Is there a gap in a qutrit chain with the moves 11 ↔ 21 and 20 ↔ 22?

Each site of an infinite chain has the states |0⟩, |1⟩, |2⟩, and H = Σhᵢ, where hᵢ acts on 2 consecutive sites as P₁ + P₂ + 2P₃, with orthogonal projectors on
P₁: |11⟩ − 3|21⟩
P₂: 2|20⟩ − |22⟩
P₃: |01⟩
Bound Δ, the infimum of the positive spectrum over all finite defects and domain walls between zero-energy states.

All bounds are rounded outwards (lower ones down, upper ones up). The percentage width comes from the printed bounds, as does the percentage after “at least”, which is rounded down.

Up to period 3, the repeating pattern on which no term acts is 0.

Upper bounds. H maps a finite defect in such patterns only to other shapes and positions of it, and any positive level among these is at least Δ. A search of hundreds of defects for low levels gave these examples:
- …000 11 000… and …000 21 000… form a closed class, which stays in place. On it 10H = [[21,−3], [−3,9]]. Here the lowest level is (15 − 3√5)/10 ≤ 0.8292.
- …000 111 000…, …000 211 000…, …000 121 000…, …000 221 000… and …000 201 000… form a closed class, which stays in place. On it 10H = [[22,−3,−3,0,0], [−3,10,0,−3,0], [−3,0,29,0,0], [0,−3,0,11,−4], [0,0,0,−4,28]]. Here the lowest level is at most 0.6789.
- …000 11111 000… belongs to a closed class of 34 shapes, which stays in place. Here the lowest level is at most 0.6014.
- …000 2 000… reaches more than 1000 shapes. Keeping 3, 10, 40, 200, 1000 of them, always adding the narrowest neighbour (widths up to 3, 5, 7, 9, 11), and minimizing ⟨H²⟩/⟨H⟩, which ignores zero modes, gives Δ ≤ 0.467, 0.344, 0.295, 0.271, 0.260.

On 3 sites, h₁+h₂ splits the strings on which it acts into connected classes:
001 (and 3 more with this spectrum): 2
011 021: [[21,−3], [−3,9]]/10, characteristic polynomial 5x² − 15x + 9, eigenvalues (15 − 3√5)/10, (15 + 3√5)/10
020 022 (and 3 more with this spectrum): [[4,−2], [−2,1]]/5, eigenvalues 0, 1
111 121 201 211 221: [[2,−3,0,−3,0], [−3,9,0,0,0], [0,0,28,0,−4], [−3,0,0,10,−3], [0,0,−4,−3,11]]/10, characteristic polynomial 5000x⁵ − 30000x⁴ + 60600x³ − 50400x² + 14809x − 18, eigenvalues 0.00122, 0.749, 1.01, 1.35, …
200 202 220 222: [[4,0,−2,0], [0,4,0,−2], [−2,0,5,−2], [0,−2,−2,2]]/5, characteristic polynomial x(x − 1)(5x² − 10x + 4), eigenvalues 0, (5 − √5)/5, 1, (5 + √5)/5

Lower bounds. Let εₘ be the least nonzero level of m consecutive terms with open ends. Terms more than 1 apart commute, so their products are ≥ 0, and ‖h‖ ≤ 2. Squaring the block and adding its translates, as Knabe did, then gives Δ ≥ (mεₘ − 2)/(m − 1), which no length below makes positive. More flexibly, a semidefinite program makes Σᵢⱼhᵢhⱼ/(m − |i − j|) − γΣhᵢ/m + Y⊗1 − 1⊗Y ≥ 0 on the block, where Y acts on the excited states of m − 1 terms, within each class of strings that they connect. Over all translates Y cancels and only distant products are missing, so H² ≥ γH and Δ ≥ γ.
m | largest matrix | εₘ ≥ | in the class of | unknowns in Y | γ | seconds
2 | 5 | 0.00122 | 111 | 3 | fails (≈ −0.25) | 0.02
3 | 13 | 0.00122 | 1110 | 32 | 0.00240 | 0.1
4 | 34 | 0.00122 | 11100 | 213 | 0.00684 | 0.3
5 | 89 | 0.00122 | 111000 | 1349 | 0.00913 | 2
6 | 233 | 0.00122 | 1110000 | 8709 | 0.0113 | 143

What mattered at m = 5. Each version of that inequality is limited by a worst block state (uncertified), whose products at distance 0, 1, … add up to about the best γ, in units of its energy. With Y = 0 it has 61, 39, ≈0, ≈0, ≈0% of its energy on successive terms (averaged over degenerate states), whereas Y forces equal shares.
version | % of its energy in the leading parts of h | products by distance | γ
Y = 0 | P₂: 60, P₃: 28, P₁: 12 | 1.279, −1.592, ≈0, ≈0, ≈0 | none
no products beyond distance 1 | P₂: 56, P₃: 25, P₁: 19 | 1.247, −1.318 | none
full | P₂: 58, P₃: 24, P₁: 18 | 1.2455, −1.2837, 0.0436, 0.0023, 0.0014 | 0.00913

So 0.0113 ≤ Δ ≤ 0.260, a width of 96% of the upper bound. The level ε₆ ≤ 0.00123, with 62, 38, ≈0, ≈0, ≈0, ≈0% of its energy on successive terms (averaged over its degenerate states), lies at least 89% below Δ: the ends put it inside the bulk gap.